A quantum dot of 16 unit cubes in three layers

Layer 1:
· · · · · ·
· · · · · ·
· A B · · ·
· · · · · ·
· · · · · ·

Layer 2:
· · · C · ·
· · · D E ·
· · F G H I
J K L M N ·
· · O · · ·

Layer 3:
· · · · · ·
· · · · · ·
· · · · · ·
· · P · · ·
· · · · · ·

Layers are stacked along z, with x to the right and y up the page. Bound the lowest eigenvalue λ of the continuum −∇² in the union of A to P, with ψ = 0 on its surface. Which shared faces matter most to the lower bound?

Bounds are rounded outwards (lower ones down, upper ones up). Gaps and losses come from the printed bounds.

Enlarging the dot lowers λ, so the enclosing 6×5×3 box gives λ ≥ π²(1/36 + 1/25 + 1/9) ≥ 1.765. The ball of the same volume 16, with a radius just under 1.5632, lies lower too (Faber–Krahn), so λ ≥ π²/1.5632² ≥ 4.038. Along a wall-to-wall chord of length ℓ, the kinetic energy is at least π²/ℓ² per unit probability. Summed over the axis-parallel chords through a point, 1/ℓ² is 1/25 + 1/9 + 1/4 = 361/900 in L; 1/16 + 1/9 + 1/4 = 61/144 in F; 1/25 + 1/16 + 1 = 441/400 in M; 1/16 + 1/16 + 1 = 9/8 in G; 1/25 + 1/9 + 1 = 259/225 in N; 1/16 + 1/9 + 1 = 169/144 in H; and no less in A, B, C, D, E, I, J, K, O and P. So λ ≥ 361π²/900 ≥ 3.958.

A plane section, which costs at least its own lowest level (certified separately), can replace two of the chords. Each cube then pays for its section and for the chord normal to it.

normal | sections and their lower bounds | a cheapest cube | λ ≥
x | BFLOP 7.68; CDGM 10.48; EHN 10.96; A, I, J, K 19.73 | L: 7.68 + π²/25 | 8.07
y | JKLMNP 7.97; ABFGHI 8.50; DE 12.33; C, O 19.73 | M: 7.97 + π²/16 | 8.58
z | CDEFGHIJKLMNO 2.48; AB 12.33; P 19.73 | F: 2.48 + π²/4 | 4.94

The inscribed 2×3×1 box DEGHMN gives λ ≤ 49π²/36 ≤ 13.44. A better trial state mixes the normalized ground states of four boxes, each extended by zero: u₁ on DEGHMN (2×3×1, level 13.44), u₂ on FGHLMN (3×2×1, level 13.44), u₃ on BF (1×1×2, level 22.21) and u₄ on LP (1×1×2, level 22.21). Where they overlap, (∫uᵢuⱼ, ∫∇uᵢ·∇uⱼ) is (0.656, 7.92) for u₁u₂; (0.129, 0.779) for u₂u₃ and u₂u₄. These are rounded to the safe side, and ψ = 9u₁ + 10u₂ + u₃ + u₄ has ∫ψ² ≥ 306.24 and ∫|∇ψ|² ≤ 3933.82, so λ ≤ 12.85.

Hersch's method gives each shared face its own number p, and adds p∫ψ² over that face to the energy on one side and −p∫ψ² on the other, which changes nothing in total. Each cube then separates into intervals with these Robin coefficients at their ends (∞ at walls), and λ is at least the lowest cube's level. The table gives each interval's two coefficients and its ground state, with rounded constants and coordinates measured within the cube, and adds up the exact levels, each rounded down.

cube | x ends: ground state | y | z | level ≥
A | (∞, −3): sinh(2.98x) | (∞, ∞): sin(πy) | (∞, ∞): sin(πz) | −8.91 + 9.86 + 9.86 = 10.81
B | (3, ∞): sin(2.46(1−x)) | (∞, ∞): sin(πy) | (∞, −2.3): sinh(2.25z) | 6.03 + 9.86 − 5.06 = 10.83
C | (∞, ∞): sin(πx) | (−3, ∞): sinh(2.98(1−y)) | (∞, ∞): sin(πz) | 9.86 − 8.91 + 9.86 = 10.81
D | (∞, 1): sin(2.03x) | (−1.8, 3): sinh(1.77(1−y) + 0.68) | (∞, ∞): sin(πz) | 4.11 − 3.15 + 9.86 = 10.82
E | (−1, ∞): (1−x) | (−0.7, ∞): sin(0.921(1−y)) | (∞, ∞): sin(πz) | 0.84 + 9.86 = 10.70
F | (∞, 0.6): sin(1.88x) | (−0.3, ∞): sin(1.35(1−y)) | (2.3, ∞): sin(2.35(1−z)) | 3.53 + 1.82 + 5.50 = 10.85
G | (−0.6, 0.9): sinh(0.467(1−x) + 0.58) | (0, 1.8): cos(1.04y) | (∞, ∞): sin(πz) | −0.22 + 1.09 + 9.86 = 10.73
H | (−0.9, 3): sinh(0.597(1−x) + 0.20) | (0.7, 0.7): cos(1.12y − 0.56) | (∞, ∞): sin(πz) | −0.36 + 1.25 + 9.86 = 10.75
I | (−3, ∞): sinh(2.98(1−x)) | (∞, ∞): sin(πy) | (∞, ∞): sin(πz) | −8.91 + 9.86 + 9.86 = 10.81
J | (∞, −3): sinh(2.98x) | (∞, ∞): sin(πy) | (∞, ∞): sin(πz) | −8.91 + 9.86 + 9.86 = 10.81
K | (3, −3): exp(3x) | (∞, ∞): sin(πy) | (∞, ∞): sin(πz) | −9.00 + 9.86 + 9.86 = 10.72
L | (3, 1.2): sin(1.68x + 0.51) | (3, 0.3): sin(1.36y + 0.43) | (∞, 3): sin(2.46z) | 2.82 + 1.85 + 6.03 = 10.70
M | (−1.2, 1): cosh(1.22(1−x) + 1.2) | (∞, 0): sin(πy/2) | (∞, ∞): sin(πz) | −1.50 + 2.46 + 9.86 = 10.82
N | (−1, ∞): (1−x) | (∞, −0.7): sin(0.921y) | (∞, ∞): sin(πz) | 0.84 + 9.86 = 10.70
O | (∞, ∞): sin(πx) | (∞, −3): sinh(2.98y) | (∞, ∞): sin(πz) | 9.86 − 8.91 + 9.86 = 10.81
P | (∞, ∞): sin(πx) | (∞, ∞): sin(πy) | (−3, ∞): sinh(2.98(1−z)) | 9.86 + 9.86 − 8.91 = 10.81

Hence λ ≥ 10.70, set by E, L and N, which beats the planes' 8.58. Subdividing tightens this. Each row below uses the optimal p on its grid for the lower bound, and Rayleigh–Ritz with piecewise triquadratic functions for the upper one. Graded parts grow as 1:3:5 from both ends.

parts per side | numbers p | functions | lower | upper | gap/upper | time
1 | 18 | 37 | 10.77 | 12.18 | 12% | 9 ms
2 equal | 264 | 603 | 11.18 | 12.02 | 7.0% | 40 ms
4 equal | 2592 | 6391 | 11.54 | 11.91 | 3.1% | 0.4 s
4 graded | 2592 | 6391 | 11.64 | 11.89 | 2.1% | 0.4 s
6 graded | 9288 | 23507 | 11.74 | 11.87 | 1.1% | 4.4 s

The undivided cubes give 10.77 with optimal p. Here one face at a time is held at p = 0, a plain Neumann cut, and the others are re-optimized.

face | size of its best p | λ ≥ | loss
L–P | 3.01 | 9.02 | 1.75
K–L | 2.99 | 9.85 | 0.92
B–F | 2.31 | 9.96 | 0.81
L–O | 3.01 | 10.01 | 0.76
L–M | 1.20 | 10.21 | 0.56
D–G | 1.78 | 10.56 | 0.21
F–G | 0.61 | 10.59 | 0.18
A–B | 3.01 | 10.61 | 0.16
F–L | 0.35 | 10.64 | 0.13
G–H | 0.89 | 10.70 | 0.07
H–I | 3.01 | 10.73 | 0.04
M–N | 1.05 | 10.74 | 0.03
D–E | 0.90 | 10.75 | 0.02
E–H | 0.79 | 10.76 | 0.01

No other face costs more than the last row.